Bosons with frustrated hopping on the triangular lattice at filling 1

Each site of the infinite triangular lattice holds any number of bosons, n = b†b. A site has 6 neighbours.
H = Σ_⟨ij⟩ K_ij + Σ u_i, with K_ij = b_i†b_j + h.c. and u = (5/2)n(n − 1).
Bound e, the lowest energy per site at mean density ⟨n⟩ = 1.

Bounds and percentage ranges are rounded outwards (lower ends down, upper ends up). Gaps and other percentages come from the printed numbers.

Anderson's bound writes H as a sum of overlapping cluster Hamiltonians h, each at least its lowest level. A chemical potential handles the density: replacing u by v = u + 1.4n shifts e by 1.4. Each h conserves N = Σ n, so small N can be diagonalized (levels at or near the minimum are rounded down, to certified floors). For the tail of large N, h is bounded by a sum of one-site floors, since ±K_ij ≤ n_i + n_j.
A bond has h = K₁₂ + (1/6)(v₁ + v₂). On |0, 2⟩, |1, 1⟩, |2, 0⟩ it is [1.3, √2, 0; √2, 7/15, √2; 0, √2, 1.3]. For N = 0…4 the lowest levels are 0, −0.767, −1.1597, −1.155, −0.749. For whole n the floor is (5/12)n² − (71/60)n ≥ n − 2.8 on each end, so h ≥ N − 5.6, which is at least −0.6 from N = 5 on. So e ≥ −1.4 + 3 × (−1.1597) ≥ −4.880.

Trial states bound e from above. The best Gutzwiller product of one-site states that was found has probabilities P(0), P(1), … ≈ 0.217, 0.582, 0.185, 0.015, 0.001, <0.001, … with |⟨b⟩| = 0.92; its phases are optimized over a 3-site cell. From its unrounded amplitudes, on-site energy 1.16932 and hopping −2.5243 give e ≤ −1.354. Products of clusters of 2 sites, holding 1/6 of the bonds, give −1.366. Those of 3 sites, holding 1/3 of the bonds, give −1.377.

In the table, a cluster's bonds first have equal weights within a class, each with its share of its ends. Then each u, n and bond gets its own weight. The chemical potential is optimized for every entry. Sectors up to the listed N are certified one by one. Gaps from the reweighted bounds to −1.377 are relative to T = 2.51, the size of the hopping energy in the cluster product.
clusters | sites | N ≤ | states in the largest sector | e ≥ (equal) | e ≥ (reweighted) | gap | seconds
bonds | 2 | 24 | 25 | −4.879 | −4.879 | 140% | 0.1
pairs of adjacent bonds | 3 | 8 | 45 | −4.592 | −4.580 | 128% | 0.2
triangles | 3 | 8 | 45 | −2.047 | −2.047 | 27% | 0.06
two triangles on one bond | 4 | 13 | 560 | −2.465 | −1.882 | 20% | 1

Once averaged over the lattice's symmetries, a state has the same ⟨n⟩, ⟨u⟩ and ⟨K⟩ throughout each class, and reweighting exploits that. The optimum of the equally weighted two triangles on one bond has these uncertified averages:
part | averages | its best share of the class's u or K
α: 2 sites of degree 2 | ⟨n⟩ = 1.16, ⟨u⟩ = 1.74 | 0.31
β: 2 sites of degree 3 | ⟨n⟩ = 0.89, ⟨u⟩ = 0.59 | 0.69
4 bonds α–β | ⟨K⟩ = −1.75 | 0.67
1 bond β–β | ⟨K⟩ = 1.15 | 0.33
After reweighting, ⟨u⟩ = 0.66 on sites and ⟨K⟩ = −0.85 on bonds. Leaving the weights of n, of u or of the bonds unoptimized gives −1.883, −1.886 or −2.307. With all weights free, also making equivalent sites agree on every P(n) up to n = 4 gives −1.879. At the reweighted optimum (−1.882) the 4-site cluster has N = 4, and P(n) ≈ 0.120, 0.770, 0.099, 0.011, <0.001, … on a site of degree 3, against 0.211, 0.593, 0.181, 0.014, 0.001, <0.001, … in the cluster product. Thus −1.879 ≤ e ≤ −1.377, and the Gutzwiller bound is too high by 0.91% to 21% of T.

With the hopping scaled by s, using reweighted two triangles on one bond:
s | e ≥ | Gutzwiller e ≤ | its largest |⟨b⟩|
1/4 | −0.229 | 0.000 | 0
1/2 | −0.700 | −0.233 | 0.76
3/4 | −1.266 | −0.749 | 0.87
5/4 | −2.531 | −2.003 | 0.94
3/2 | −3.202 | −2.676 | 0.95
2 | −4.588 | −4.065 | 0.97
As e is concave in s, the true hopping energy at s = 1 is at least (−4.588 + 1.377)/1 = −3.211 and at most (−1.377 + 0.229)/0.75 < −1.530.